Anderson's cluster bound for the three-state quantum Potts model on the infinite honeycomb lattice

Each site is bonded to its three nearest neighbours. Each site has one of three colours. A bond with equal colours has energy J, and each change of one site's colour has amplitude −h. Enclose the ground-state energy per site, e₀, for
  (a) J = −3; h = 2
  (b) J = −3; h = 4
  (c) J = −3; h = 1

Bounds are rounded outwards (lower ones down, upper ones up). Percentages come from the rounded numbers as printed.

(a) The lattice contains an open chain of four sites, with bonds 1–2, 2–3, 3–4. Let K be the same model on this cluster, with J = −9; h = 1 on sites 1, 4 and 5 elsewhere. Its couplings total ΣJ = −27, Σh = 12, which is what H has for 6 sites, counting half of each bond at a site. The lattice's symmetries reach every site and every bond, so all copies of K add up to a multiple of H. Hence e₀ is at least K's lowest level divided by that number of sites.

No off-diagonal element is positive, so by Perron–Frobenius some ground state is nonnegative and has every symmetry. Up to the site permutation (1 4)(2 3), and renaming the colours, the amplitudes (with their weights) are ψ₁ on AAAA (3), ψ₂ on AAAB (12), ψ₃ on AABA (12), ψ₄ on AABB (6), ψ₅ on AABC (12), ψ₆ on ABAB (6), ψ₇ on ABAC (12), ψ₈ on ABBA (6), ψ₉ on ABBC (6), ψ₁₀ on ABCA (6). The weight w counts the configurations that share an amplitude. K is symmetric for the squared norm Σ wψ², and ⟨K⟩ = Σ wψ(Kψ)/Σ wψ². On the amplitudes, K acts as
  (Kψ)₁ = −27ψ₁ − 4ψ₂ − 20ψ₃
  (Kψ)₂ = −ψ₁ − 19ψ₂ − 5ψ₄ − 5ψ₅ − 5ψ₆ − 5ψ₇ − ψ₈ − ψ₉
  (Kψ)₃ = −5ψ₁ − 14ψ₃ − ψ₄ − ψ₅ − ψ₆ − ψ₇ − 5ψ₈ − 5ψ₁₀
  (Kψ)₄ = −10ψ₂ − 2ψ₃ − 18ψ₄ − 12ψ₅
  (Kψ)₅ = −5ψ₂ − ψ₃ − 6ψ₄ − 9ψ₅ − 6ψ₇ − 5ψ₉ − ψ₁₀
  (Kψ)₆ = −10ψ₂ − 2ψ₃ − 12ψ₇
  (Kψ)₇ = −5ψ₂ − ψ₃ − 6ψ₅ − 6ψ₆ − 5ψ₉ − ψ₁₀
  (Kψ)₈ = −2ψ₂ − 10ψ₃ − 9ψ₈ − 2ψ₉ − 10ψ₁₀
  (Kψ)₉ = −2ψ₂ − 10ψ₅ − 10ψ₇ − 2ψ₈ − 9ψ₉
  (Kψ)₁₀ = −10ψ₃ − 2ψ₅ − 2ψ₇ − 10ψ₈
For any positive ψ, the lowest level is a weighted average of the entry-by-entry ratios Kψ/ψ, as the overlap of ψ with that nonnegative ground state shows. So the least ratio is a lower bound (Barta). ψ = (76, 31, 29, 34, 21, 15, 14, 20, 17, 16) gives Kψ = (−2756, −1122, −1050, −1232, −762, −536, −501, −726, −605, −560), so e₀ ≥ (−363/10)/6 = −6.05.

For an upper bound, give every site the unnormalized amplitudes (3, 1, 1). Two colours agree with probability 83/121, and the operator that sums all changes of a site's colour has the mean 14/11. With 3/2 bonds per site, e₀ ≤ −(9/2)·(83/121) − 2·(14/11) = −1363/242 ≤ −5.6322.

Hence −6.05 ≤ e₀ ≤ −5.6322, a gap of 10% of the trial energy's depth below the spectrum's mean (at −3/2).

(b) The lattice contains a star with three arms, with bonds 1–2, 1–3, 1–4. Let K be the same model on this cluster, with J = −3; h = 5 on site 1 and 1 elsewhere. Its couplings total ΣJ = −9, Σh = 8, which is what H has for 2 sites.

Up to the site permutations (2 3 4) and (2 3), and renaming the colours, the amplitudes (with their weights) are ψ₁ on AAAA (3), ψ₂ on AAAB (18), ψ₃ on AABB (18), ψ₄ on AABC (18), ψ₅ on ABBB (6), ψ₆ on ABBC (18). Now
  (Kψ)₁ = −9ψ₁ − 6ψ₂ − 10ψ₅
  (Kψ)₂ = −ψ₁ − 7ψ₂ − 7ψ₃ − 2ψ₄ − 5ψ₆
  (Kψ)₃ = −7ψ₂ − 3ψ₃ − 2ψ₄ − ψ₅ − 6ψ₆
  (Kψ)₄ = −2ψ₂ − 2ψ₃ − 13ψ₄ − 2ψ₆
  (Kψ)₅ = −5ψ₁ − 3ψ₃ − 5ψ₅ − 3ψ₆
  (Kψ)₆ = −5ψ₂ − 6ψ₃ − 2ψ₄ − ψ₅ − 2ψ₆
ψ = (90, 67, 56, 54, 53, 48) gives Kψ = (−1742, −1299, −1086, −1044, −1027, −928), so e₀ ≥ (−543/28)/2 = −543/56 ≥ −9.6965.

For an upper bound, give every site the unnormalized amplitudes (1, 1, 1). Two colours agree with probability 1/3, and the operator that sums all changes of a site's colour has the mean 2. With 3/2 bonds per site, e₀ ≤ −(9/2)·(1/3) − 4·2 = −19/2 = −9.5.

Hence −9.6965 ≤ e₀ ≤ −9.5, a gap of 2.5% of the trial energy's depth below the spectrum's mean (at −3/2).

(c) The lattice contains an open chain of four sites, with bonds 1–2, 2–3, 3–4. Let K be the same model on this cluster, with J = −9; h = 1 on sites 1, 4 and 2 elsewhere. Its couplings total ΣJ = −27, Σh = 6, which is what H has for 6 sites.

Up to the site permutation (1 4)(2 3), and renaming the colours, the amplitudes (with their weights) are ψ₁ on AAAA (3), ψ₂ on AAAB (12), ψ₃ on AABA (12), ψ₄ on AABB (6), ψ₅ on AABC (12), ψ₆ on ABAB (6), ψ₇ on ABAC (12), ψ₈ on ABBA (6), ψ₉ on ABBC (6), ψ₁₀ on ABCA (6). Now
  (Kψ)₁ = −27ψ₁ − 4ψ₂ − 8ψ₃
  (Kψ)₂ = −ψ₁ − 19ψ₂ − 2ψ₄ − 2ψ₅ − 2ψ₆ − 2ψ₇ − ψ₈ − ψ₉
  (Kψ)₃ = −2ψ₁ − 11ψ₃ − ψ₄ − ψ₅ − ψ₆ − ψ₇ − 2ψ₈ − 2ψ₁₀
  (Kψ)₄ = −4ψ₂ − 2ψ₃ − 18ψ₄ − 6ψ₅
  (Kψ)₅ = −2ψ₂ − ψ₃ − 3ψ₄ − 9ψ₅ − 3ψ₇ − 2ψ₉ − ψ₁₀
  (Kψ)₆ = −4ψ₂ − 2ψ₃ − 6ψ₇
  (Kψ)₇ = −2ψ₂ − ψ₃ − 3ψ₅ − 3ψ₆ − 2ψ₉ − ψ₁₀
  (Kψ)₈ = −2ψ₂ − 4ψ₃ − 9ψ₈ − 2ψ₉ − 4ψ₁₀
  (Kψ)₉ = −2ψ₂ − 4ψ₅ − 4ψ₇ − 2ψ₈ − 9ψ₉
  (Kψ)₁₀ = −4ψ₃ − 2ψ₅ − 2ψ₇ − 4ψ₈
ψ = (87, 15, 12, 11, 5, 4, 3, 5, 4, 3) gives Kψ = (−2505, −427, −345, −312, −140, −102, −80, −143, −108, −84), so e₀ ≥ (−835/29)/6 = −835/174 ≥ −4.7989.

For an upper bound, give every site the unnormalized amplitudes (8, 1, 1). Two colours agree with probability 683/726, and the operator that sums all changes of a site's colour has the mean 17/33. With 3/2 bonds per site, e₀ ≤ −(9/2)·(683/726) − 17/33 = −6895/1452 ≤ −4.7486.

Hence −4.7989 ≤ e₀ ≤ −4.7486, a gap of 1.5% of the trial energy's depth below the spectrum's mean (at −3/2).